19 + 12 unequal charges on the sphere S² with the logarithmic repulsion −ln r

31 classical particles lie on the unit sphere in ℝ³: 19 of kind A with charge q = 1 and 12 of kind B with charge q = 2. A pair at chord distance r has the energy qq′ times −ln r. Enclose the lowest total energy E₀.

Bounds are rounded outwards (lower ones down, upper ones up). Unless stated otherwise, gaps come from the printed bounds.

With t = x·y = 1 − r²/2, two unit charges have f(t) = −½ ln(2 − 2t). The zonal polynomials of S² are P₁ = t, P₂ = (3t² − 1)/2, P₃ = (5t³ − 3t)/2, P₄ = (35t⁴ − 30t² + 3)/8, … By the addition theorem, Σ_ij z_i z_j P_k(t_ij) ≥ 0 for any weights z.

First take z = q. Then any h = Σ c_k P_k ≤ f with c₁, c₂, … ≥ 0 gives E₀ ≥ [1849c₀ − 67h(1)]/2, as Σq = 43 and Σq² = 67. That is the Delsarte–Yudin problem for M = 1849/67 ≈ 27.597 equal particles. If their low multipoles vanished, a particle's partners would have Σ t^j = M⟨t^j⟩ − 1, with the uniform average ⟨t^j⟩, that is −1, 8.199, −1, 4.5194, −1, 2.9424, … The best h of degree m touches f at the nodes t of their Gauss or Radau rule, with weights w, and proves 33.5 Σ w f. The table skips some m, and uses the unrounded t and w.
m | t (w) | f(t) | lower bound
1 | −0.038 (26.6) | −0.3650 | −325.3
2 | −1 (6.62), 0.281 (19.98) | −0.6931, −0.1815 | −275.2
3 | −0.596 (13.18), 0.512 (13.41) | −0.5804, 0.01172 | −251.1
4 | −1 (2.91), −0.326 (13.45), 0.614 (10.24) | −0.6931, −0.4875, 0.1299 | −242.70
5 | −0.789 (7.2), −0.060 (11.59), 0.687 (7.81) | −0.6373, −0.3755, 0.2338 | −238.23
8 | −1 (0.8), −0.791 (4.76), −0.336 (7.5), 0.240 (7.94), 0.746 (5.6) | −0.6931, −0.6379, −0.4914, −0.2093, 0.3393 | −235.792

A single h touches f at the same t for all pairs, whatever their charges. Instead give pairs of the kinds a and b their own h_ab = c_ab + Σ G_k[a, b] P_k ≤ f. If the matrices G_k are positive semidefinite, each multipole term T_k = ½ Σ_ij q_i q_j G_k[a_i, a_j] P_k(t_ij) is nonnegative, and E is a constant plus Σ_pairs qq′(f − h_ab) + Σ T_k. A certificate of degree 4, checked in interval arithmetic, is
h_AA = −0.23023 + 0.6647 P₁ + 0.2865 P₂ + 0.1372 P₃ + 0.0523 P₄
h_AB = −0.23133 + 0.6548 P₁ + 0.2738 P₂ + 0.1225 P₃ + 0.0416 P₄
h_BB = −0.23335 + 0.6451 P₁ + 0.2617 P₂ + 0.1097 P₃ + 0.0333 P₄
The G_k pass an exact positivity test, with determinants 3.5×10⁻⁵, 1.1×10⁻⁵, 4.5×10⁻⁵, 1.1×10⁻⁵. The constant is qq′c_ab for each pair, less ½q² Σ_k G_k[a, a] for each particle:
E₀ ≥ 171 × (−0.23023) + 456 × (−0.23133) + 264 × (−0.23335) − 9.5 × 1.1407 − 24 × 1.0498 = −242.49206.

Semidefinite programs give the best certificates. The middle columns are the dual optimum's nearest shell with at least 0.05 partners, as t (partners), and are uncertified.
degree | A around A | A around B | B around B | lower bound | seconds
1 | −0.01 (18) | −0.035 (19) | −0.06 (11) | −325.2 | 0.08
2 | 0.319 (14.1) | 0.285 (13.79) | 0.249 (8.53) | −275.1 | 0.1
4 | 0.666 (8.25) | 0.618 (6.1) | 0.567 (5.01) | −242.45 | 0.2
7 | 0.818 (4.41) | 0.743 (3.14) | 0.665 (3.57) | −235.308 | 0.3
10 | 0.836 (2.61) | 0.759 (4.24) | 0.663 (2.42) | −234.945 | 0.5
16 | 0.836 (2.66) | 0.761 (4.01) | 0.674 (2.34) | −234.8875 | 0.8
24 | 0.837 (2.34) | 0.761 (4.4) | 0.674 (2.02) | −234.8864 | 1.7

The best of 800 numerical descents (point group C1) has its nearest pairs in these ranges (up to four in a row).
pairs | t (partners) | energy of all such pairs
A around A | 0.87 to 0.8 (2.63), 0.72 to 0.71 (0.21), 0.61 to 0.07 (6.21), −0.01 (0.11) | −38.2645
A around B | 0.79 to 0.69 (3.75), 0.44 to −0.57 (11), −0.65 to −1 (4.25) | −120.4154
B around B | 0.69 to 0.63 (2.67), 0.23 to 0.06 (2.5), −0.06 to −0.14 (1.33), −0.22 to −0.33 (1.33) | −76.1395
So −234.8864 ≤ E₀ ≤ −234.8194. Relative to the correlation energy (the 62.73 saved over random positions), the gap is 1.6% with a single h of degree 8, and with matrices 144% at degree 1, 64% at 2, 12% at 4, 0.78% at 7, 0.20% at 10, 0.11% at 16 and 0.11% at 24.

From unrounded values, the last gap comes from f − h on AA pairs (24%), f − h on AB pairs (20%), T₈ (11%), T₉ (8%) and other terms, each no larger (37% in all). In the degree-24 certificate, the top eigenvectors of G₁, G₂, …, times the charges, weight a B 1.95, 1.86, 1.72, 1.52, 1.28, 0.98, 0.61, 0.16 times as much as an A, against the charge ratio 2.